Ising model on the 1/5-depleted square lattice, with J₁, J₁′, J₂′ and J₃

The infinite 1/5-depleted square lattice consists of the integer points (x, y) with x + 2y not divisible by 5, with metric R² = x² + y². Each site has a spin σ = ±1, and H = Σ J σᵢσⱼ, counting each pair once, with couplings labelled by symmetry class.

class | R² | example | pairs per site
1 | 1 | (1,0) to (2,0) | 1
1′ | 1 | (0,1) to (1,1) | 1/2
2′ | 2 | (1,0) to (2,1), ends share 2 class-1 neighbours | 1/2
3 | 4 | (1,0) to (3,0), a site at its midpoint | 1

Bound the ground-state energy per site, E₀, for (J₁, J₁′, J₂′, J₃) = (5, −4, 4, −4), (3, 1, 1, 2), (10, 7, 8, 3), (1, 1, 1, 1) and (−3, 1, 1, −1).

With spatial averages C = ⟨σᵢσⱼ⟩, the energy per site is E = J₁C₁ + (1/2)J₁′C₁′ + (1/2)J₂′C₂′ + J₃C₃. An inequality that holds in every state of a small cluster can be averaged over all the cluster's symmetry images. That makes it a linear constraint on these moments in any configuration, periodic or not. Below, a, b, c, … are the values on a cluster's sites, in order, and brackets give the classes of their pairs. Each step adds a constraint that the last optimum violates, and minimizes E again. The steps were picked from a wider search, with the final certificate known.

For (5, −4, 4, −4), E = 5C₁ − 2C₁′ + 2C₂′ − 4C₃. Term by term, E ≥ −13 at the moments (C₁, C₁′, C₂′, C₃) = (−1, 1, −1, 1).
On the straight row a (1,0), b (2,0), c (3,0) [ab in class 1; bc in 1′; ac in 3], ⟨(a+b−c)²⟩ = 3 + 2C₁ − 2C₁′ − 2C₃ ≥ 1, as the sum is odd, so L₁ = 1 + C₁ − C₁′ − C₃ ≥ 0. It was −2 at the last optimum; now linear programming gives E ≥ −9 at (−1, −1, −1, 1).
On the right triangle a (1,0), b (2,0), c (1,1) [ab, ac in 1; bc in 2′], (a+b+c)² ≥ 1 gives L₂ = 1 + 2C₁ + C₂′ ≥ 0. It was −2; now E ≥ −6 at (0, 0, −1, 1).
The certificate is E + 6 = 2L₁ + (3/2)L₂ + (1/2)(1 + C₂′) + 2(1 − C₃), in which no term is negative. From above, a search of periodic cells suggests σ = −1 only where y ≡ 0 mod 2 (8-site cell). Per cell 4 of 8, 2 of 4, 4 of 4 and 0 of 8 pairs are antiparallel, which matches the optimum, so E₀ = −6.
Relative to the ordering energy (a uniformly random configuration’s energy minus this one’s), 6, the gap went 117%, 50%, 0, and dropping one constraint reopens it to 50% (L₁) or 50% (L₂). For general couplings the multipliers are −J₁′/2 on L₁, (2J₁ + J₁′)/4 on L₂, (2J₂′ − 2J₁ − J₁′)/4 on (1 + C₂′) and (J₁′ − 2J₃)/2 on (1 − C₃). Varying J₃ alone, the proof holds for J₃ ≤ −2.

For (3, 1, 1, 2), E = 3C₁ + (1/2)C₁′ + (1/2)C₂′ + 2C₃. With L₁ and L₂, E ≥ −5 at (−1, −1, 1, −1).
On the sites of L₁, (a+b+c)² ≥ 1 gives L₃ = 1 + C₁ + C₁′ + C₃ ≥ 0. It was −2; now E ≥ −4 at (−1, 1, 1, −1).
The certificate is E + 4 = (1/2)L₂ + (1/2)L₃ + (3/2)(1 + C₁) + (3/2)(1 + C₃). Take σ = −1 only where 2x − y ≡ 1, 4 mod 5 (4-site cell). Per cell 4 of 4, 0 of 2, 0 of 2 and 4 of 4 pairs are antiparallel, which matches the optimum, so E₀ = −4.
Relative to the ordering energy, 4, the gap went 25%, 0, and dropping one constraint reopens it to 25% (L₂) or 25% (L₃). As C₁′ = 1 + L₃ − (1 + C₁) − (1 + C₃), and C₁′ ≤ 1 always, any configuration within ε of E₀ has 1 − (2/3)ε ≤ C₁′ ≤ 1.

For (10, 7, 8, 3), E = 10C₁ + (7/2)C₁′ + 4C₂′ + 3C₃. With L₁ to L₃, E ≥ −15/2 at (0, −1, −1, 0).
The certificate is E + 15/2 = (7/2)L₂ + 3L₃ + (1/2)(1 + C₁′) + (1/2)(1 + C₂′). Take σ = −1 only where 2x − y ≡ 3, 4 mod 5 (4-site cell). Per cell 2 of 4, 2 of 2, 2 of 2 and 2 of 4 pairs are antiparallel, which matches the optimum, so E₀ = −15/2.
Relative to the ordering energy, 15/2, dropping one constraint reopens the gap to 93% (L₂) or 67% (L₃). As C₁ = (1/2)L₂ − (1/2)(1 + C₂′), any configuration within ε of E₀ has −ε ≤ C₁ ≤ (1/7)ε.

For (1, 1, 1, 1), E = C₁ + (1/2)C₁′ + (1/2)C₂′ + C₃. With L₁ to L₃, E ≥ −3/2 at (0, 0, −1, −1).
The certificate is E + 3/2 = (1/4)L₂ + (1/2)L₃ + (1/4)(1 + C₂′) + (1/2)(1 + C₃). Take σ = −1 only where 2x − y ≡ 1, 2, 8, 9 mod 10 (8-site cell). Per cell 4 of 8, 2 of 4, 4 of 4 and 8 of 8 pairs are antiparallel, which matches the optimum, so E₀ = −3/2.
Relative to the ordering energy, 3/2, dropping one constraint reopens the gap to 33% (L₂) or 33% (L₃). The simpler choice of σ = −1 only where 2x − y ≡ 1, 4 mod 5 (4-site cell) has moments (−1, 1, 1, −1), so the certificate's nonzero term is 1 + C₂′ = 2, and it lies (1/4)·2 = 1/2 above the lower bound.

For (−3, 1, 1, −1), E = −3C₁ + (1/2)C₁′ + (1/2)C₂′ − C₃. With L₁ to L₃, E ≥ −5 at (1, −1, −1, 1).
On the sites of L₂, (b+c−a)² ≥ 1 gives L₄ = 1 − 2C₁ + C₂′ ≥ 0. It was −2; now E ≥ −4 at (1, −1, 1, 1).
On the sites of L₁, (b+c−a)² ≥ 1 gives L₅ = 1 − C₁ + C₁′ − C₃ ≥ 0. It was −2; now E ≥ −3 at (1, 1, 1, 1).
The certificate is E + 3 = (1/2)L₄ + (1/2)L₅ + (3/2)(1 − C₁) + (1/2)(1 − C₃). Take σ = +1 everywhere. Per cell 0 of 4, 0 of 2, 0 of 2 and 0 of 4 pairs are antiparallel, which matches the optimum, so E₀ = −3.
Relative to the ordering energy, 3, the gap went 67%, 33%, 0, and dropping one constraint reopens it to 33% (L₄) or 33% (L₅). For general couplings the multipliers are J₂′/2 on L₄, J₁′/2 on L₅, (−2J₁ − J₁′ − 2J₂′)/2 on (1 − C₁) and (−J₁′ − 2J₃)/2 on (1 − C₃). Varying J₁′ alone, the proof holds for 0 ≤ J₁′ ≤ 2. Above 2 the structure is beaten by σ = −1 only where 3x + y ≡ 1, 2, 8, 9 mod 10 (8-site cell), with moments (1, −1, 1, −1).

The searches whose results were kept took 0.4 s.